Bottom of the lowest band, from local energies, in a face-centred cubic lattice with space group Fm3̄

A particle in the infinite continuum has H = −∇² + V, where

V = −2 C₁ − 0.3 C₂
C₁ = cos x cos y cos z
C₂ = cos(4x + 2y) + cos(4x − 2y) + cyclic

Lengths are in units of a/2π and energies of (2πħ/a)²/2m, for a cube of side a. Reciprocal vectors G = (h, j, l) have integer entries that are all even or all odd, and |G|² = h² + j² + l². Bound the least energy E₀, which is measured from V's mean. “+ cyclic” adds the two images, under x → y → z → x, of all the terms before it in its sum.

Bounds are rounded outwards (lower ones down, upper ones up). Percentages come from the printed numbers.

Term by term, V ≥ v = −(2×1 + 0.3×6) = −3.8. To improve on E₀ ≥ −3.8, write H = (∇ + ∇S)†·(∇ + ∇S) + ε, with S real and periodic. Here ε = V + ∇²S − |∇S|² is the local energy of exp(−S). The first term is nonnegative and annihilates exp(−S), so min ε ≤ E₀ ≤ max ε (Barta).

Build S from C₁ and C₂. Each symmetrized wave C below has −∇²C = tC, so its coefficient in ∇Cᵢ·∇Cⱼ is that in CᵢCⱼ times (tᵢ + tⱼ − t)/2.

wave | t | size at most
C₁ | 3 | 1
C₂ | 20 | 6
C₃ = cos 2x + cos 2y + cos 2z | 4 | 3
C₄ = cos(2x + 2y) + cos(2x − 2y) + cyclic | 8 | 6
C₅ = cos 3x cos y cos z + cyclic | 11 | 3
C₆ = cos 2x cos 2y cos 2z | 12 | 1
C₇ = cos 4x + cos 4y + cos 4z | 16 | 3
C₈ = cos 3x cos 3y cos z + cyclic | 19 | 3
C₉ = cos 4x cos 2y cos 2z + cyclic | 24 | 3
C₁₀ = cos 5x cos y cos z + cyclic | 27 | 3
C₁₁ = cos 5x cos 3y cos z + cyclic | 35 | 3
C₁₂ = cos 6x cos 2y cos 4z + cyclic | 56 | 3
C₁₃ = cos 8x + cos 8y + cos 8z | 64 | 3
C₁₄ = cos(8x + 4y) + cos(8x − 4y) + cyclic | 80 | 6

C₁² = 1/8 + (1/8) C₃ + (1/16) C₄ + (1/8) C₆, so |∇C₁|² = 3/8 + (1/8) C₃ − (1/16) C₄ − (3/8) C₆
C₁C₂ = (1/2) C₅ + (1/2) C₈ + (1/2) C₁₀ + (1/2) C₁₁, so ∇C₁·∇C₂ = 3 C₅ + C₈ − C₁₀ − 3 C₁₁
C₂² = 3 + C₇ + 4 C₉ + 4 C₁₂ + C₁₃ + (1/2) C₁₄, so |∇C₂|² = 60 + 12 C₇ + 32 C₉ − 32 C₁₂ − 12 C₁₃ − 10 C₁₄

For S = s₁C₁ + s₂C₂, ε has mean −0.375 s₁² − 60 s₂², and its terms include C₁ times −2 − 3 s₁ and C₂ times −0.3 − 20 s₂.

The coefficients −2/3 and −0.015 would make ∇²S cancel V. Tuned for a term-by-term estimate, S = −0.66 C₁ − 0.015 C₂ gives
ε = −0.17685 − 0.02 C₁ − 0.05445 C₃ + 0.027225 C₄ − 0.0594 C₅ + 0.16335 C₆ − 0.0027 C₇ − 0.0198 C₈ − 0.0072 C₉ + 0.0198 C₁₀ + 0.0594 C₁₁ + 0.0072 C₁₂ + 0.0027 C₁₃ + 0.00225 C₁₄.
The waves add up to at most 1.0582 in size, so E₀ ≥ −1.236.

Tuned for the true minimum, S = −0.61 C₁ − 0.015 C₂ gives
ε = −0.1530375 − 0.17 C₁ − 0.0465125 C₃ + 0.02325625 C₄ − 0.0549 C₅ + 0.1395375 C₆ − 0.0027 C₇ − 0.0183 C₈ − 0.0072 C₉ + 0.0183 C₁₀ + 0.0549 C₁₁ + 0.0072 C₁₂ + 0.0027 C₁₃ + 0.00225 C₁₄.
At (0, 0, π/2), ε ≈ −0.372, and subdivision proves −0.404 ≤ ε ≤ 0.18 everywhere.

Since min ε is concave in S, it can be maximized numerically, and then proved by subdivision. The listed waves join S in order of their terms' sizes in the last ε above. The shortfall is measured from the upper end of −0.1852 ≤ E₀ ≤ −0.1851, which Ritz's method and a Schur complement give in 591 fully symmetric functions (the ground state is positive, so it has that symmetry).

waves in S | rounded coefficients of C₁, C₂ | E₀ ≥ | relative shortfall | time
C₁ and C₂ | −0.61, −0.015 | −0.399 | 116% | 1.5 s
+ C₅, C₁₁ | −0.60, −0.015 | −0.346 | 87% | 0.5 s
+ C₃, C₄, C₆ | −0.65, −0.015 | −0.229 | 24% | 0.6 s
+ C₇, C₈, C₉, C₁₀, C₁₂, C₁₃, C₁₄ | −0.66, −0.015 | −0.198 | 7.0% | 0.8 s

Add one wave to C₁ and C₂ and optimize again, for six of the twelve others. C₃ with a rounded coefficient of −0.021 gives E₀ ≥ −0.299 (removing 47% of the shortfall), C₅ with −0.011 gives −0.378 (9.8%), C₆ with 0.018 gives −0.369 (14%), C₈ with −0.0017 gives −0.393 (2.8%) and C₁₁ with 0.0021 gives −0.362 (17%). C₄ removes little or nothing.

Second-order perturbation theory gives −2²×(1/8)/3 − 0.3²×3/20 ≈ −0.18017, which is provably too high, by about 2.7% of |E₀|.